Extended Bose–Hubbard model on the two-leg ladder at fixed chemical potential: moment bootstrap

Each site of the infinite two-leg ladder holds any number of bosons, n = b†b. A site has 2 leg bonds and 1 rung bond.
H = −Σ_leg (b_i†b_j + h.c.) − ½ Σ_rung (b_i†b_j + h.c.) + 2 Σ_leg n_i n_j + Σ_rung n_i n_j + 3 Σ n_i(n_i − 1) − (15/2) Σ n_i.
Bound e, the lowest energy per site over all particle numbers.

Bounds and proved ranges are rounded outwards (lower ends down, upper ends up). Gaps come from the rounded bounds.

For a first lower bound, dropping (b_i − b_j)†(b_i − b_j) ≥ 0 and n_i n_j ≥ 0 from every bond leaves 3n(n − 1) − 10n on each site. For n = 0, 1, 2, … this convex function starts 0, −10, −14, −12, −4, so e ≥ −14.

Trial states give the upper bounds −5.787 from a mean-field product with ⟨n⟩ = 1.08 and |⟨b⟩| = 0.89; −6.029 from a product of clusters of 4 sites; −5.974, −6.141, −6.184 and −6.191 from matrix-product states of bond dimension 2, 4, 8 and 12.

The bootstrap works with the moments of a large periodic lattice's ground state, which stays a ground state when averaged over the space group, complex conjugation and the global phase. Let 1 be a neighbour of site 0 across a leg bond and 2 be a neighbour across a rung bond, and average over the choices. Then
e = −(15/2)⟨n⟩ + 3⟨b†²b²⟩ − 2⟨b₀†b₁⟩ − ½⟨b₀†b₂⟩ + 2⟨n₀n₁⟩ + ½⟨n₀n₂⟩.
Minimizing this under constraints that the ground state obeys gives a lower bound. For any operators O, the matrix ⟨O†O′⟩ is positive (positivity), and ⟨[H, O]⟩ = 0 (stationarity). As no O can lower the energy, the matrix G(O, O′) = ½⟨O†[H, O′] + O′†[H, O]⟩ is positive too (stability). For example,
G(b, b) = (15/2)⟨n⟩ − 6⟨b†²b²⟩ + 2⟨b₀†b₁⟩ + ½⟨b₀†b₂⟩ − 4⟨n₀n₁⟩ − ⟨n₀n₂⟩
G(b†, b†) = −15/2 + (19/2)⟨n⟩ + 6⟨b†²b²⟩ − 2⟨b₀†b₁⟩ − ½⟨b₀†b₂⟩ + 4⟨n₀n₁⟩ + ⟨n₀n₂⟩
G(n, n) = 2⟨b₀†b₁⟩ + ½⟨b₀†b₂⟩
G(b², b²) = 9⟨b†²b²⟩ − 12⟨b†³b³⟩ + 4⟨b₀†²b₀b₁⟩ + ⟨b₀†²b₀b₂⟩ − 8⟨b₀†²b₁†b₀²b₁⟩ − 2⟨b₀†²b₂†b₀²b₂⟩
G(b†b², b†b²) = (3/2)⟨b†²b²⟩ − (21/2)⟨b†³b³⟩ − 6⟨b†⁴b⁴⟩ + 4⟨b₀†²b₀b₁⟩ + ⟨b₀†²b₀b₂⟩ − 4⟨b₀†²b₁†b₀²b₁⟩ − ⟨b₀†²b₂†b₀²b₂⟩ + 2⟨b₀†³b₀²b₁⟩ + ½⟨b₀†³b₀²b₂⟩ − 4⟨b₀†³b₁†b₀³b₁⟩ − ⟨b₀†³b₂†b₀³b₂⟩
G(b†², b†²) = −18 + 56⟨n⟩ + 63⟨b†²b²⟩ + 12⟨b†³b³⟩ − 8⟨b₀†b₁⟩ − 2⟨b₀†b₂⟩ + 32⟨n₀n₁⟩ + 8⟨n₀n₂⟩ − 4⟨b₀†²b₀b₁⟩ − ⟨b₀†²b₀b₂⟩ + 8⟨b₀†²b₁†b₀²b₁⟩ + 2⟨b₀†²b₂†b₀²b₂⟩
G(b, b†b²) = (3/2)⟨b†²b²⟩ − 6⟨b†³b³⟩ + 2⟨b₀†²b₀b₁⟩ + ½⟨b₀†²b₀b₂⟩ − 4⟨b₀†²b₁†b₀²b₁⟩ − ⟨b₀†²b₂†b₀²b₂⟩

The first rung is positivity for the operators 1, b₀², b₀³, and b, b† and n on site 0 and its 3 neighbours. Later rungs add stationarity and stability, which grow with the moments in use, and these groups of operators with their adjoints (not counting any that the first rung has):
hops (6 operators): b_i†b_j, n_j on bonds at site 0
far (48 operators): b within seven steps
two-step (14 operators): b_i†b_k for two-step paths that contain site 0
cubics (32 operators): b_i, n_i b_i, n_i b_j, b_i†b_j² on the hops' bonds
pairs (13 operators): b_i², b_i b_j there
quartics (19 operators): b_i†²b_i², b_i†²b_i b_j, n_i n_j there
integers: ⟨O†(n₀ − m)(n₀ − m − 1)O′⟩ is positive, for m = 0…3 and O of degree 2 or less
Each dual certificate is checked in interval arithmetic. Its residual is controlled by a priori bounds ⟨b†ᵏbᵏ⟩ ≤ 2.7, 4.5, 5.7, 5.3, … for k = 1, 2, …, which follow from G(bᵏ, bᵏ) ≥ 0.

Each row keeps the earlier constraints. Where there was a choice, the first column shows the gap that each candidate would leave, and the best was taken. Gaps to −6.191 are relative to the size of the best trial state's hopping energy, which is 2.24.
gap if added | added | moments | largest matrix | e ≥ | gap | seconds (other candidates excluded)
– | first rung | 11 | 5 | −7.682 | 67% | 0.02
– | stationarity and stability | 25 | 5 | −7.682 | 67% | 0.02
hops 19%, far 67%, two-step 36%, cubics 40%, pairs 67%, quartics 62%, integers 63% | hops | 88 | 11 | −6.610 | 19% | 0.04
far 19%, two-step 15%, cubics 14%, pairs 15%, quartics 13%, integers 18% | quartics | 195 | 30 | −6.491 | 13% | 0.1
far 13%, two-step 10%, cubics 12%, pairs 13%, integers 13% | two-step | 236 | 44 | −6.419 | 10% | 0.1
far 10%, cubics 8.7%, pairs 9.3%, integers 9.8% | cubics | 505 | 44 | −6.386 | 8.7% | 0.5
far 6.2%, pairs 8.6%, integers 8.6% | far | 1404 | 44 | −6.329 | 6.2% | 4
pairs 6.2%, integers 6.1% | integers | 1411 | 44 | −6.327 | 6.1% | 5
– | pairs | 1411 | 44 | −6.325 | 6.0% | 6
The last rung has 127 stationarity equations. Its gap is 11% without stability, 11% without hops, 8.9% without cubics, 8.8% without quartics, 8.5% without far, 7.3% without two-step, 6.5% without stationarity, 6.2% without integers and 6.1% without pairs.

Some optimal moments of the first and last rungs follow. They are uncertified, and quantities at an optimum use their unrounded values. Extremizing a moment on the last rung, with the energy held below the best trial state's, proves a range for it. A dash marks a first-rung moment that isn't in e, or a range that wasn't calculated.
moment | first rung | last rung | proved range
⟨n⟩ | 1.18 | 1.11 | 0.99 to 1.22
⟨b†²b²⟩ | 0.21 | 0.54 | 0.32 to 0.80
⟨b₀†b₁⟩ | 1.18 | 0.92 | 0.71 to 1.05
⟨b₀†b₂⟩ | 1.182 | 0.820 | –
⟨n₀n₁⟩ | 1.397 | 1.025 | –
⟨b†³b³⟩ | – | 0.098 | –
At the last optimum, G(b, b†b²)² ≤ G(b, b) G(b†b², b†b²) reads 0.0384² ≤ 2.09 × 1.28. The bounds leave open whether the density is exactly 1. In all, −6.325 ≤ e ≤ −6.191. Fitted to the last rung's moments, the operator A ≈ b₀ + 0.33n₀b₀ − 0.81 Σ_leg b_j − 0.39 Σ_rung b_j + 0.21n₀ Σ_leg b_j + 0.079n₀ Σ_rung b_j + 0.11 Σ_leg n_j b_j + 0.17 Σ_rung n_j b_j has ⟨A†A⟩ = 0.058 before rounding, against 1.1 for its first term alone, so its square is a nearly tight constraint.

With stationarity, stability, hops, quartics and two-step added, at other chemical potentials:
coefficient of Σ n | e ≥ | trial state's e | ⟨n⟩
−9/2 | −3.52 | −3.30 | 0.62 to 0.98
−6 | −4.87 | −4.64 | 0.77 to 1.12
−9 | −8.19 | −7.94 | 1.05 to 1.40
−21/2 | −10.18 | −9.91 | 1.19 to 1.53